A particle on a graph of eight sites and nine bonds with three leads

A particle hops with amplitude −1 along the bonds 1–2, 1–3, 2–4, 3–4, 3–5, 4–6, 5–6, 5–7, 6–8, and along semi-infinite chains: one at site 1, one at site 3 and one at site 4. The graph's sites have energies ε, and the chains' sites 0. Is the bottom of the spectrum, E₀, a bound state below the band edge −2?
  (a) ε = (1, 0, 1, 1, −1, −1, 0, −1)
  (b) ε = (1, 2, 2, 0, 0, 1, 2, 2)
  (c) ε = (1, 1, 1, 2, 0, 0, 1, 2)
  (d) ε = (0, −1, −1, 0, 0, 0, 0, −1)

Bounds are rounded outwards (lower ones down, upper ones up). Percentages come from the rounded numbers as printed.

(a) No hopping is positive, so for any positive ψ, H minus the ratios Hψ/ψ is a sum of squares. The least ratio is therefore a lower bound, even if ψ is not normalizable. Let ψ change by a factor x with each step out along a chain, where the ratio is then −x − 1/x. With x = 2/5 and ψ = (5, 6, 11, 12, 22, 24, 8, 13), Hψ on the graph is
  5 − 6 − 11 − 2 = −14, −5 − 12 = −17, 11 − 5 − 12 − 22 − 22/5 = −162/5, 12 − 6 − 11 − 24 − 24/5 = −169/5, −22 − 11 − 24 − 8 = −65, −24 − 12 − 22 − 13 = −71, −22, −13 − 24 = −37
The least ratio is −71/24 there and −29/10 outside, so E₀ ≥ −71/24 ≥ −2.9584.

For an upper bound, take x = 2/5 and ψ = (2, 2, 4, 4, 8, 9, 3, 5). A chain at site i has the amplitudes ψᵢx, ψᵢx², …, which add ψᵢ²x²/(1 − x²) to the squared norm and −2ψᵢ²x/(1 − x²) to the energy. Over the chains Σψᵢ² = 36, so ⟨H⟩ = [−2(4 + 8 + 8 + 16 + 32 + 36 + 72 + 24 + 45) + 4 + 16 + 16 − 64 − 81 − 25 − 36·(20/21)]/[219 + 36·(4/21)] = −1536/527 ≤ −2.9146. As that is below −2, the particle binds.

Hence −2.9584 ≤ E₀ ≤ −2.9146, a gap of 4.8% of the trial state's binding energy (2.9146 − 2 = 0.9146). Numerically (uncertified) E₀ ≈ −2.9192, so the lower bound has 89% of the slack.

(b) With x = 2/3 and ψ = (8, 7, 12, 21, 13, 12, 4, 3), Hψ is
  8 − 7 − 12 − 16/3 = −49/3, 14 − 8 − 21 = −15, 24 − 8 − 21 − 13 − 8 = −26, −7 − 12 − 12 − 14 = −45, −12 − 12 − 4 = −28, 12 − 21 − 13 − 3 = −25, 8 − 13 = −5, 6 − 12 = −6
The least ratio is −13/6 there and −13/6 outside, so E₀ ≥ −13/6 ≥ −2.1667.

For an upper bound, take x = 2/3 and ψ = (3, 3, 5, 9, 5, 5, 1, 1). Over the chains Σψᵢ² = 115, so ⟨H⟩ = [−2(9 + 15 + 27 + 45 + 25 + 45 + 25 + 5 + 5) + 9 + 18 + 50 + 25 + 2 + 2 − 115·(12/5)]/[176 + 115·(4/5)] = −143/67 ≤ −2.1343. As that is below −2, the particle binds.

Hence −2.1667 ≤ E₀ ≤ −2.1343, a gap of 24% of the trial state's binding energy (2.1343 − 2 = 0.1343). Numerically E₀ ≈ −2.1377, so the lower bound has 90% of the slack.

(c) With x = 7/10 and ψ = (14, 10, 24, 17, 27, 24, 9, 6), Hψ is
  14 − 10 − 24 − 49/5 = −149/5, 10 − 14 − 17 = −21, 24 − 14 − 17 − 27 − 84/5 = −254/5, 34 − 10 − 24 − 24 − 119/10 = −359/10, −24 − 24 − 9 = −57, −17 − 27 − 6 = −50, 9 − 27 = −18, 12 − 24 = −12
The least ratio is −149/70 there and −149/70 outside, so E₀ ≥ −149/70 ≥ −2.1286.

For an upper bound, take x = 5/7 and ψ = (4, 3, 7, 5, 8, 7, 3, 2). Over the chains Σψᵢ² = 90, so ⟨H⟩ = [−2(12 + 28 + 15 + 35 + 56 + 35 + 56 + 24 + 14) + 16 + 9 + 49 + 50 + 9 + 8 − 90·(35/12)]/[225 + 90·(25/24)] = −158/75 ≤ −2.1066. As that is below −2, the particle binds.

Hence −2.1286 ≤ E₀ ≤ −2.1066, a gap of 21% of the trial state's binding energy (2.1066 − 2 = 0.1066). Numerically E₀ ≈ −2.1102, so the lower bound has 84% of the slack.

(d) With x = 4/11 and ψ = (13, 14, 23, 17, 12, 11, 4, 5), Hψ is
  −14 − 23 − 52/11 = −459/11, −14 − 13 − 17 = −44, −23 − 13 − 17 − 12 − 92/11 = −807/11, −14 − 23 − 11 − 68/11 = −596/11, −23 − 11 − 4 = −38, −17 − 12 − 5 = −34, −12, −5 − 11 = −16
The least ratio is −459/143 there and −137/44 outside, so E₀ ≥ −459/143 ≥ −3.2098.

For an upper bound, take x = 1/3 and ψ = (5, 5, 8, 6, 4, 4, 1, 2). Over the chains Σψᵢ² = 125, so ⟨H⟩ = [−2(25 + 40 + 30 + 48 + 32 + 24 + 16 + 4 + 8) − 25 − 64 − 4 − 125·(3/4)]/[187 + 125·(1/8)] = −5126/1621 ≤ −3.1622. As that is below −2, the particle binds.

Hence −3.2098 ≤ E₀ ≤ −3.1622, a gap of 4.1% of the trial state's binding energy (3.1622 − 2 = 1.1622). Numerically E₀ ≈ −3.1683, so the lower bound has 87% of the slack.